Ground state of 29 particles with the Yukawa repulsion exp(−2r)/r in a 3D quartic trap

29 identical classical particles move in 3 dimensions, each with the energy U = ρ⁴/4 at distance ρ from the centre. Each of the 406 pairs adds v = exp(−2r)/r, with r the straight-line distance. Enclose the lowest energy E₀ over all configurations.

Bounds are rounded outwards (lower ones down, upper ones up). Gaps come from the printed bounds.

The tangent in r² at r = 1.6 gives v ≥ 0.078976 − 0.020899r² (rounded outwards). As Σ_pairs r² ≤ 29 Σρ², each particle is left with U − 0.606071ρ² ≥ −0.36733, and E₀ ≥ 21.4.

The best of 600 numerical descents (point group C2), with its particles grouped by ρ, and with distances and energies from the unrounded positions:
particles | ρ | nearest r | ΣU | Σv within
2 | 0.394 | 0.787 | 0.0120 | 0.2633
27 | 1.24 to 1.3 | 0.85 to 0.9 | 17.1572 | 17.5042
Pairs between rows add 3.7350. The total, verified and rounded up, gives E₀ ≤ 38.672.

Let K(x, x′) = Σ_m K_m(ρ, ρ′) P_m(cos γ), with Legendre polynomials of the angle γ at the centre. If each K_m is a positive semidefinite form in a few functions of ρ, then Σ_ij K, with i = j included, is a sum of squares. Subtracting it and sharing the one-body terms among the pairs gives E₀ ≥ 406 min [v − 2K(x, x′) + W(x) + W(x′)] with W = [U − K(x, x)]/28. With functions adapted to the trial configuration above, a semidefinite program picks K at sampled positions, and the minimum is then bounded rigorously on small cells, and far out by the growth of U. Its dual, the relaxed optimum, is a pair distribution that no configuration need have. The table gives its (uncertified) particle count and mean ρ in zones cut midway between the rows above. Gaps are relative to 29a|v′(a)| = 16.3, with a = 0.863 the median nearest distance.
functions for m = 0, 1, … | relaxed optimum | lower bound | gap | seconds
3 1 1 1 | 1.27 at 0.5, 27.73 at 1.13 | 29.75 | 55% | 4.3
4 3 2 1 1 1 | 0.88 at 0.64, 28.12 at 1.18 | 36.03 | 16% | 4.6
5 3 3 2 2 1 1 1 | 1.4 at 0.24, 27.6 at 1.24 | 38.111 | 3.4% | 5.0
6 4 4 3 3 2 2 2 1 1 | 2.12 at 0.41, 26.88 at 1.26 | 38.530 | 0.87% | 7.9
7 5 5 4 4 3 3 2 2 2 1 1 1 | 2.1 at 0.41, 26.9 at 1.26 | 38.553 | 0.73% | 5.8

A harmonic costs nothing on a thin shell where its own sum vanishes. On the trial's largest row, the unrounded angles give Σ_ij P_m(cos γ) = 5×10⁻⁹, 0.05, 5×10⁻⁷, 0.01, 0.37, 0.005, 0.49, 6.62, 133.38, 66.12, 4.92, 9.87 for m = 1 to 12. Of the best kernel's gap of 0.119 (with shares from unrounded values), 24% is the trial's Σ_ij K, led by m = 5 (10%) and m = 8 (9%). Passing from sampled positions to whole cells loses 17%, and the rest is pairs above the minimum.

The number n of particles with ρ < 0.8125 is 2 in the trial and 2.1 in the best kernel's relaxed optimum. Once n is fixed, pairs with two, one or no particles there can have separate minima. For n = 2 a new kernel gives 1 × 0.090879 + 54 × 0.094286 + 351 × 0.095089 ≥ 38.558. One more kernel is made for n = 0 to 1 together and one for n = 3 to 29 together (24 s in all), and each n takes the best bound from any kernel, the earlier ones included:
n | E, at least
0 | 38.768
1 | 38.664
2 | 38.558
3 | 38.600
4 | 38.684
5 to 29 | 38.768
Bounds above 38.672 rule out all but n = 1 to 3 for a ground state. In all, 38.558 ≤ E₀ ≤ 38.672, a gap of 0.70% against the tangent's 106%.